A one-dimensional cluster A₂B with contact forces

The real line holds two bosons A of mass 2 and one particle B of mass 9. H = Σpᵢ²/2mᵢ + Σgᵢⱼδ(xᵢ − xⱼ) over three pairs (ħ = 1), where g(AA) = −3 and g(AB) = −1. Is A₂B stable, and where is the bottom E of its spectrum?

Decimal bounds, including those on the margin of stability, are rounded outwards (lower ones down, upper ones up). Percentages come from the printed bounds.

A pair of reduced mass μ has the cusp exp(−κ|x|), with κ = −μg: κ(AA) = 3 × 1 = 3 and κ(AB) = 1 × 18/11 = 18/11. So A₂ is bound at −½ × 3 × 3 = −9/2 and AB is bound at −½ × 18/11 × 1 = −9/11.

Hall–Post: the internal kinetic energy is the sum of the pairs' relative ones with weights (mᵢ + mⱼ)/13, and each weight divides that pair's energy. That gives E ≥ −(9/2)/(4/13) − 2 × (9/11)/(11/13) = −16029/968 ≥ −16.5589.

Barta: E is at least the least Hψ/ψ of any positive ψ. The product ψ of the three cusps cancels every δ, and decays in each gap at the rate a = Σκ of the pairs spanning it. With vᵢ = −∂ᵢ ln ψ/mᵢ, the two orderings up to reflection have
ordering | a | v | Hψ/ψ = −Σ½mv² | probability
AAB | 51/11, 36/11 | −51/22, 15/22, 4/11 | −2601/484 − 225/484 − 72/121 = −1557/242 | 17/23
ABA | 51/11, 51/11 | −51/22, 0, 51/22 | −2601/484 − 2601/484 = −2601/242 | 6/23
The least value, in ABA, proves E ≥ −2601/242 ≥ −10.7480. The probabilities go as 1/Πa, halved for ABA with no separate mirror image, and averaging gives E ≤ −3825/506 ≤ −7.5592.

The v need not be a gradient. Squaring ∂ᵢ + mᵢvᵢ proves E ≥ −max Σ½mv² whenever the separation speeds of two neighbours, before and after their exchange, add up to at least −2g: 6 for AA and 2 for AB. The optimum rounds to this, with v reversed and negated in mirror images.
ordering | v | Σ½mv²
AAB | −2.56, 0.44, 0.47 | 7.74125
ABA | −1.97, 0, 1.97 | 7.7618
In AAB, for instance, AA has 2 × 3 = 6 and AB has 0.03 + 1.97 = 2 with ABA. Hence E ≥ −7.7618.

For an upper bound, let the rate in a gap depend freely on the two groups that it separates: a = 4.6 for A–AB and 3.8 for B–A₂.
ordering | probability | v | Σ½mv² | contacts Σga
AAB | 0.7077 | −2.3, 0.4, 19/45 | 6.252 | −13.8 − 3.8 = −17.6
ABA | 0.2923 | −2.3, 0, 2.3 | 10.58 | −4.6 − 4.6 = −9.2
The unrounded entries give E ≤ −7.6273, and sums of 3, 8 and 24 such functions, with identical particles told apart and then symmetrized, give −7.6458, −7.6788 and −7.6857 (0.34 s).

Against E ≤ −7.6857, relative gaps are 115% for Hall–Post, 40% for Barta and 0.82% for the unrounded v, whose bound is −7.7485 (3 ms). Uncertified, the optimum's multipliers (and the trial state) give probability 0.650 (0.681) to AAB and 0.350 (0.319) to ABA, while ⟨δ⟩ is 3.33 (3.31) for AA and 2.76 (2.73) for AB.

Thresholds are −9/2 for B + A₂ and −9/11 for A + AB. So A₂B is stable, by at least 3.1857 and at most 3.2485, against B + A₂.